Is there a gap in a chain of 3 species with biased exchange?

Each site of an infinite chain has the states |0⟩, |1⟩, |2⟩, and H = Σhᵢ, where hᵢ acts on 2 consecutive sites as P₁ + P₂, with orthogonal projectors on
P₁: |12⟩ − 4|21⟩
P₂: the span of |11⟩, |22⟩
Bound Δ, the infimum of the positive spectrum over all finite defects and domain walls between zero-energy states.

All bounds are rounded outwards (lower ones down, upper ones up). The percentage width comes from the printed bounds.

The moves conserve the counts N(1) and N(2). Up to period 3, the repeating patterns on which no term acts are 0, 01, 02, 001 and 002.

Upper bounds. H maps a finite defect in such patterns only to other shapes and positions of it, and any positive level among these is at least Δ. A search of thousands of defects for low levels gave these examples:
- …000 111012 000… and …000 111021 000… form a closed class, which stays in place. On it 17H = [[35,−4], [−4,50]]. Here the lowest level is 2.
- …000 11 000… cannot move. On it H = 1.
- …000 112 000…, …000 121 000… and …000 211 000… form a closed class, which stays in place. On it 17H = [[18,−4,0], [−4,17,−4], [0,−4,33]]. Here the lowest level is 13/17.

On 3 sites, h₁+h₂ splits the strings on which it acts into connected classes:
011 (and 3 more with this spectrum): 1
012 021 (and 1 more with this spectrum): [[1,−4], [−4,16]]/17, eigenvalues 0, 1
111 (and 1 more with this spectrum): 2
112 121 211 (and 1 more with this spectrum): [[18,−4,0], [−4,17,−4], [0,−4,33]]/17, eigenvalues 13/17, 21/17, 2

A short certificate, checked exactly, is M = {h₁,h₂} + (4/17)h₁ + (4/17)h₂ ≥ 0, with h² = h. The anticommutators have total weight 1 at distance 1, as in H², and farther terms commute and have products ≥ 0. So the translates of M add up to at most H² − (9/17)H, and Δ ≥ 9/17. On each class of connected states on which a term acts, M is
011 (and 3 more with this spectrum): 4/17
012 021 (and 1 more with this spectrum): [[4,−16], [−16,64]]/289, eigenvalues 0, 4/17
111 (and 1 more with this spectrum): 42/17
112 121 211 (and 1 more with this spectrum): [[106,−88,16], [−88,100,−148], [16,−148,676]]/289, eigenvalues 0, 168/289, 42/17

Lower bounds. Let εₘ be the least nonzero level of m consecutive terms with open ends. Terms more than 1 apart commute, so their products are ≥ 0, and ‖h‖ ≤ 1. Squaring the block and adding its translates, as Knabe did, then gives Δ ≥ (mεₘ − 1)/(m − 1). Gosset and Mozgunov's weights j(m + 1 − j) on the terms give (28/27)(ε₆ − 3/28) at m = 6. More flexibly, a semidefinite program makes Σᵢⱼhᵢhⱼ/(m − |i − j|) − γΣhᵢ/m + Y⊗1 − 1⊗Y ≥ 0 on the block, where Y acts on the excited states of m − 1 terms, within each class of strings that they connect. Over all translates Y cancels and only distant products are missing, so H² ≥ γH and Δ ≥ γ.
m | largest matrix | εₘ ≥ | in the class of | Knabe | Gosset–Mozgunov | unknowns in Y | γ | seconds
2 | 3 | 13/17 | 112 | 9/17 | 9/17 | 3 | 0.655 | 0.03
3 | 6 | 13/17 | 0112 | 11/17 | 0.645 | 20 | 0.764705 | 0.1
4 | 10 | 13/17 | 00112 | 35/51 | 0.672 | – | not run | 0.05
5 | 20 | 13/17 | 000112 | 12/17 | 0.680 | – | not run | 0.1
6 | 35 | 0.764705 | 0000112 | 0.717 | 0.681 | – | not run | 0.2
7 | 70 | 0.764705 | 00000112 | 0.725 | 0.681 | – | not run | 0.6

What mattered at m = 3. Each version of that inequality is limited by a worst block state (uncertified), whose products at distance 0, 1, … add up to about the best γ, in units of its energy. With Y = 0 it has 25, 50, 25% of its energy on successive terms (averaged over degenerate states), whereas Y forces equal shares.
version | % of its energy in the leading parts of h | products by distance | γ
Y = 0 | P₂: 53, P₁: 47 | 1.000, −0.353, ≈0 | 0.647
no products beyond distance 1 | P₂: 50, P₁: 50 | 1.000, −0.344 | 0.655
full | P₂: 53, P₁: 47 | 1.000, −0.235, ≈0 | 0.764705

So 0.764705 ≤ Δ ≤ 13/17, a width of under 0.001% of the upper bound.